Relaxation rate of a birth–death process with saturable gain

A count n = 0, 1, 2, … rises by one at rate b(n) = 12n²/(n² + 16) + 0.5(n + 1)/(n + 2) (cooperative self-activation + saturable gain) and falls by one at rate d(n) = n (decay). Bound the generator's gap Δ, with no cut-off on n.

Bounds are rounded outwards (lower ones down, upper ones up), and the constant B in Hardy's inequality is rounded up. Percentages come from the printed bounds.

For any observable f, the differences f(n+1) − f(n) decay under a tridiagonal matrix whose row n is −d(n), a(n) = b(n) + d(n+1), −b(n+1). Constants drop out, so its lowest level is Δ. A positive trial vector with successive ratios v(n) gives Chen's Barta-type bound Δ ≥ inf κ(n), κ = a(n) − d(n)/v(n−1) − b(n+1)v(n).
With v = 1, κ = (2n⁶ + 14n⁵ + 97n⁴ − 352n³ − 2997n² − 3456n + 688)/[2(n + 3)(n + 2)(n² + 16)(n² + 2n + 17)], and runs 43/204, −0.736, −0.945, −0.697, −0.329, 0.000452, …. Its least value is at n = 2, and gives no bound.

From π(n+1)/π(n) = b(n)/d(n+1), the equilibrium π runs 0.1832, 0.0458, 0.0238, 0.0220, 0.0260, 0.0333, 0.0430, 0.0538, 0.0638, 0.0712, 0.0746, 0.0733, 0.0675, 0.0585, 0.0478, 0.0368, 0.0269, 0.0186, 0.0122, 0.0077, 0.0046, 0.0026, …, with median 9 and peaks at 0 and 10. Hardy's inequality gives Δ ≥ 1/(4B), where B is the largest product of a tail's probability and the resistance Σ1/(πb) between it and the median. From the unrounded π, the largest on each side are 0.183 × 83.7 for n ≤ 0 and 0.219 × 5.13 for n ≥ 13. So Δ ≥ 1/(4 × 15.4) ≥ 0.0162.

To force κ ≥ x, take p(n) = b(n+1)v(n) from the pivots p(n) = a(n) − x − b(n)d(n)/p(n−1). Long values of b, d and a are shown to five digits, but used unrounded:
n | b | d | a | p at x = 0.074, rounded down | at 0.076, up
0 | 0.25 | 0 | 1.25 | 1.176 | 1.174
1 | 53/51 | 1 | 155/51 | 2.081 | 2.079
2 | 2.775 | 2 | 5.775 | 3.034 | 3.03
3 | 4.72 | 3 | 8.72 | 3.978 | 3.971
4 | 77/12 | 4 | 137/12 | 4.89 | 4.878
5 | 2223/287 | 5 | 3945/287 | 5.751 | 5.731
6 | 1819/208 | 6 | 3275/208 | 6.547 | 6.514
7 | 5552/585 | 7 | 17.491 | 7.269 | 7.216
8 | 10.05 | 8 | 19.05 | 7.915 | 7.833
9 | 10.475 | 9 | 20.475 | 8.49 | 8.364
10 | 7519/696 | 10 | 21.803 | 9.004 | 8.811
11 | 11.060 | 11 | 23.060 | 9.474 | 9.177
12 | 1577/140 | 12 | 3397/140 | 9.922 | 9.459
13 | 6343/555 | 13 | 25.429 | 10.38 | 9.646
14 | 11.563 | 14 | 26.563 | 10.89 | 9.705
15 | 11.674 | 15 | 27.674 | 11.52 | 9.555
16 | 7201/612 | 16 | 28.766 | 12.35 | 8.988
17 | 11.844 | 17 | 29.844 | – | 7.366
18 | 8099/680 | 18 | 30.910 | – | 1.73
19 | 11.967 | 19 | 31.967 | – | −99.53
As p(16) ≥ b(17), continue with v = 1. Then κ(17 + j) − 0.074 ≥ (463j⁶ + 50467j⁵ + 2305027j⁴ + 56290853j³ + 772534490j² + 5628563500j + 16942253000)/[500(j + 19)(j + 20)(j² + 36j + 340)(j² + 34j + 305)] ≥ 0, so Δ ≥ 0.074. The pivot −99.53 shows that a finite block has a level at or below 0.076, so Δ ≤ 0.076.

The same two tests, with x optimized:
pivots kept | tail v | Δ ≥ | Δ ≤ | width over the best upper bound | seconds
4 | 1 | none | 0.368 | – | 0.4
8 | 1 | none | 0.128 | – | 0.4
12 | 1 | 0.0623 | 0.0860 | 32% | 0.4
16 | 1 | 0.07416 | 0.0771 | 3.9% | 0.4
20 | 1 | 0.075024 | 0.07531 | 0.38% | 0.4
24 | 1 | 0.0750749 | 0.075092 | 0.023% | 0.3
28 | 1 | 0.0750769 | 0.0750776 | <0.001% | 0.4

So 0.0750769 ≤ Δ ≤ 0.0750776, a width of under 0.001% of the upper bound. Hardy reaches 22% of that bound. The test function n has ⟨b⟩/Var n ≈ 7.886/30.54, about 3.44 times that bound (uncertified).